Low levels of a sum of two powers, bounded by tangent power laws

In the continuum in three dimensions, H = −∇² + V(r) (ħ = 1, mass ½), with V(r) = r − 1/√r. A level (n,ℓ) has n radial nodes and angular momentum ℓ. Bound (0,0), (0,1), (1,0), (0,2), (1,1), (2,0), (1,2), (2,1) and (3,0), with errors relative to each level's kinetic energy.

Bounds are rounded outwards (lower ones down, upper ones up). Errors and gaps come from the printed numbers.

Here V′ = 0.5/r^(3/2) + 1 is positive, and V″ = −0.75/r^(5/2). If V is a convex function of h(r), each tangent c + a h lies below V and bounds every level from below, by min–max. Concavity gives upper bounds. Any contact radius t is valid. The tables round the best t, and give the tangent's a and c, the level in the potential a h, and the bound that results. Errors are measured from the middle of the node count's intervals, in the last table.

For h = −1/r, rV″ + 2V′ = 0.25/r^(3/2) + 2 is positive, so V is convex in h. Then a = 0.5√t + t² and c = 2t − 0.5/√t. The Coulomb levels give E ≥ c − 0.25a²/N², with N = n + ℓ + 1. This is best where t³V′ = 0.5t^(3/2) + t³ equals 2N².
level | N | t | a | c | level of a h | lower | error
(0,0) | 1 | 1.12 | 1.7836 | 1.7675 | −0.7953 | 0.972 | 50%
(0,1) | 2 | 1.89 | 4.259 | 3.416 | −1.134 | 2.28 | 30%
(1,0) | 2 | 1.89 | 4.259 | 3.416 | −1.134 | 2.28 | 74%
(0,2) | 3 | 2.5 | 7.041 | 4.684 | −1.377 | 3.30 | 22%
(1,1) | 3 | 2.5 | 7.041 | 4.684 | −1.377 | 3.30 | 56%
(2,0) | 3 | 2.5 | 7.041 | 4.684 | −1.377 | 3.30 | 82%
(1,2) | 4 | 3.1 | 10.49 | 5.916 | −1.719 | 4.19 | 45%
(2,1) | 4 | 3.1 | 10.49 | 5.916 | −1.719 | 4.19 | 67%
(3,0) | 4 | 3.1 | 10.49 | 5.916 | −1.719 | 4.19 | 86%

For h = r², rV″ − V′ = −1.25/r^(3/2) − 1 is negative, so V is concave in h. Then a = 0.25/t^(5/2) + 0.5/t and c = 0.5t − 1.25/√t. The oscillator gives E ≤ c + M√a, with M = 4n + 2ℓ + 3. This is best where t³V′ = 0.5t^(3/2) + t³ equals 0.5M².
level | M | t | a | c | level of a h | upper | error
(0,0) | 3 | 1.53 | 0.41314 | −0.2456 | 1.9283 | 1.683 | 26%
(0,1) | 5 | 2.2 | 0.2621 | 0.257 | 2.560 | 2.82 | 14%
(1,0) | 7 | 2.8 | 0.1976 | 0.653 | 3.112 | 3.77 | 26%
(0,2) | 7 | 2.8 | 0.1976 | 0.653 | 3.112 | 3.77 | 9.4%
(1,1) | 9 | 3.3 | 0.16415 | 0.962 | 3.646 | 4.61 | 20%
(2,0) | 11 | 3.8 | 0.1405 | 1.259 | 4.123 | 5.39 | 25%
(1,2) | 11 | 3.8 | 0.1405 | 1.259 | 4.123 | 5.39 | 16%
(2,1) | 13 | 4.3 | 0.1228 | 1.547 | 4.556 | 6.11 | 21%
(3,0) | 15 | 4.8 | 0.1091 | 1.829 | 4.955 | 6.79 | 24%

For h = −1/√r, rV″ + 3V′/2 = 1.5 is positive, so V is convex in h. Then a = 1 + 2t^(3/2) and c = 3t. By scaling, E ≥ c + ε a^(4/3), where ε is a node-count bound for −∇² − 1/√r.
level | ε | t | a | c | level of a h | lower | error
(0,0) | −0.43805 | 1.22 | 3.6951 | 3.6600 | −2.5024 | 1.157 | 30%
(0,1) | −0.28662 | 1.96 | 6.488 | 5.880 | −3.468 | 2.41 | 19%
(1,0) | −0.26321 | 2.2 | 7.526 | 6.600 | −3.882 | 2.71 | 45%
(0,2) | −0.22151 | 2.6 | 9.385 | 7.800 | −4.385 | 3.41 | 14%
(1,1) | −0.20981 | 2.7 | 9.873 | 8.100 | −4.444 | 3.65 | 36%
(2,0) | −0.19756 | 2.9 | 10.877 | 8.700 | −4.761 | 3.93 | 50%
(1,2) | −0.17682 | 3.3 | 12.99 | 9.900 | −5.399 | 4.50 | 29%
(2,1) | −0.16942 | 3.4 | 13.539 | 10.200 | −5.467 | 4.73 | 42%
(3,0) | −0.16171 | 3.6 | 14.661 | 10.800 | −5.803 | 4.99 | 52%

For h = r, V″ = −0.75/r^(5/2) is negative, so V is concave in h. Then a = 0.5/t^(3/2) + 1 and c = −1.5/√t. By scaling, E ≤ c + ε a^(2/3), where ε is a node-count bound for −∇² + r.
level | ε | t | a | c | level of a h | upper | error
(0,0) | 2.3382 | 1.43 | 1.29239 | −1.2544 | 2.7742 | 1.520 | 8.7%
(0,1) | 3.3613 | 2.1 | 1.1643 | −1.0351 | 3.7201 | 2.685 | 2.9%
(1,0) | 4.088 | 2.6 | 1.11926 | −0.9303 | 4.4069 | 3.477 | 6.6%
(0,2) | 4.2482 | 2.7 | 1.1127 | −0.9129 | 4.5617 | 3.649 | 1.4%
(1,1) | 4.8845 | 3.2 | 1.087346 | −0.8385 | 5.1649 | 4.327 | 3.5%
(2,0) | 5.5206 | 3.6 | 1.0732 | −0.7906 | 5.7868 | 4.997 | 5.0%
(1,2) | 5.6298 | 3.7 | 1.07025 | −0.7798 | 5.8905 | 5.111 | 2.1%
(2,1) | 6.2077 | 4.1 | 1.06023 | −0.7408 | 6.4545 | 5.714 | 3.1%
(3,0) | 6.7868 | 4.4 | 1.054174 | −0.7151 | 7.0298 | 6.315 | 4.0%

A validated node count gives the true levels. They are shown with the gap between the best bounds above, the uncertified kinetic energy and mean radius, and the local power 1 + rV″/V′ there:
level | E between | envelope gap | ⟨T⟩ | ⟨r⟩ | power
(0,0) | 1.4378 and 1.4379 | 39% | 0.941 | 1.42 | 0.66
(0,1) | 2.6494 and 2.6495 | 22% | 1.24 | 2.13 | 0.79
(1,0) | 3.3786 and 3.3787 | 52% | 1.48 | 2.61 | 0.84
(0,2) | 3.6275 and 3.6276 | 16% | 1.52 | 2.73 | 0.85
(1,1) | 4.2670 and 4.2671 | 39% | 1.73 | 3.16 | 0.88
(2,0) | 4.8999 and 4.9000 | 55% | 1.95 | 3.58 | 0.90
(1,2) | 5.0691 and 5.0692 | 31% | 1.97 | 3.66 | 0.90
(2,1) | 5.6473 and 5.6474 | 46% | 2.16 | 4.05 | 0.91
(3,0) | 6.2214 and 6.2215 | 56% | 2.36 | 4.43 | 0.92

Of the eight steps between these levels in order of energy, the envelopes prove (0,0) < (0,1), (0,1) < (1,0) and (0,2) < (1,1). Convexity in −1/r itself (Baumgartner–Grosse–Martin) puts (1,0) above (0,1), (1,1) above (0,2), (2,0) above (1,1), (2,1) above (1,2) and (3,0) above (2,1), in fact by 0.73, 0.64, 0.63, 0.58 and 0.57. Concavity in r² puts (1,0) below (0,2) and (2,0) below (1,2), in fact by 0.25 and 0.17.